Two proposed lower bounds for one electron and charges 1/2 and 1/4 at R = 1.2

In atomic units and in the continuum, h = −∇²/2 − 1/(2r₁) − 1/(4r₂), with the centres fixed 1.2 apart. E is its lowest level.
Test these claims.
(a) exp(−r₁/2 − r₂/4) has the local energy −5/32 − (1/8)·cos θ, with θ the angle at the electron. Where r₁ = r₂ = 1.2, θ = 60°, and the electron is mostly closer, so E ≥ −5/32 − 1/16.
(b) Give the centres 3/4 and 1/4 of the kinetic energy: E ≥ −(1/8)/(3/4) − (1/32)/(1/4).

Final and intermediate bounds are rounded outwards (lower ones down, upper ones up), with their coefficients and those of P rounded in the safe direction. Gaps come from the printed bounds.

1. A bound that holds. Put ξ = (r₁ + r₂)/1.2, η = (r₂ − r₁)/1.2, x = (1 − η)/2 and ψ = (ξ + c)^σ·e^(βη − pξ)P(x), with σ = 0.9/(2p) − 1. Then hψ/ψ + 2p²/1.2² = (GP/P − f)/(2r₁r₂), where y = 1/(ξ + c),
f = σ[2pc + σ + 1 − 2(p(c² − 1) + cσ)y + (σ − 1)(c² − 1)y²] and GP = x(1 − x)(4(p² − β²)P + 4βP′ − P″) + (1 − 2x)((2β − 0.3)P − P′).
By Barta's inequality, P > 0 and GP ≥ P·max f prove that h is at least −2p²/R², with R the distance between the centres. P comes from the power series, and a polynomial is nonnegative on [0, 1] if its coefficients' running sums are.
At p = 0.428, σ = 0.9/0.856 − 1 ≈ 0.051402, and c = 0.96 gives f ≤ 0.0963 − 0.0016y + 0.0039y² ≤ 0.0965 for 0 < y ≤ 1/1.96.
With β = 0.125, P = 1 − 0.147x + 0.106x² has GP − 0.0965P = 0.0005 + 0.0002715x + 0.016510308x² + 0.074169708x³ − 0.071045016x⁴, with running sums 0.0005, 0.0007715, 0.017281808, 0.091451516, 0.0204065.
So E ≥ −2·0.428²/1.2² ≥ −0.25443.

2. A trial state. Take e^(−0.41ξ)Y with Y = 1 + 0.16η + 0.04η². The volume element is (ξ² − η²)dξ dη. So for charges Z₁ and Z₂ and a decay rate w in ξ, ⟨h⟩ = 2⟨w²(ξ² − 1) + (1 − η²)Y′²/Y² − R(Z₁ + Z₂)ξ − R(Z₁ − Z₂)η⟩/(R²⟨ξ² − η²⟩), with separate averages over ξ and η. The weight e^(−0.82ξ) on ξ > 1 gives ⟨ξ⟩ = 91/41 and ⟨ξ²⟩ = 10781/1681. Also
Y² = 1 + 0.32η + 0.1056η² + 0.0128η³ + 0.0016η⁴ and (1 − η²)Y′² = 0.0256 + 0.0256η − 0.0192η² − 0.0256η³ − 0.0064η⁴.
The weight Y² has mean 1.03552 on |η| < 1, and gives ⟨η⟩ = 256/2427, ⟨η²⟩ = 5819/16989 and ⟨(1 − η²)Y′²/Y²⟩ = 14/809. So
⟨h⟩ ≈ 2(0.41²·5.41344 + 0.0173053 − 0.9·2.21951 − 0.3·0.105480)/(1.2²(6.41344 − 0.342516)), and ⟨h⟩ ≤ −0.25208.

3. The claims.
(a) comes to −0.21875, and is false: the trial state lies at least 0.03333 below it. Barta's bound needs the least local energy anywhere, however unlikely the place. On the axis beyond either centre θ = 0, which gives −9/32.
(b) comes to −0.29167 (rounded down), and is sound. The best share for the first is 2/3, which gives −9/32.

Result: −0.25443 ≤ E ≤ −0.25208. Relative to the trial state's total binding, 0.25208, the gaps are 0.93% (local energy) and 15.7% (claim (b)).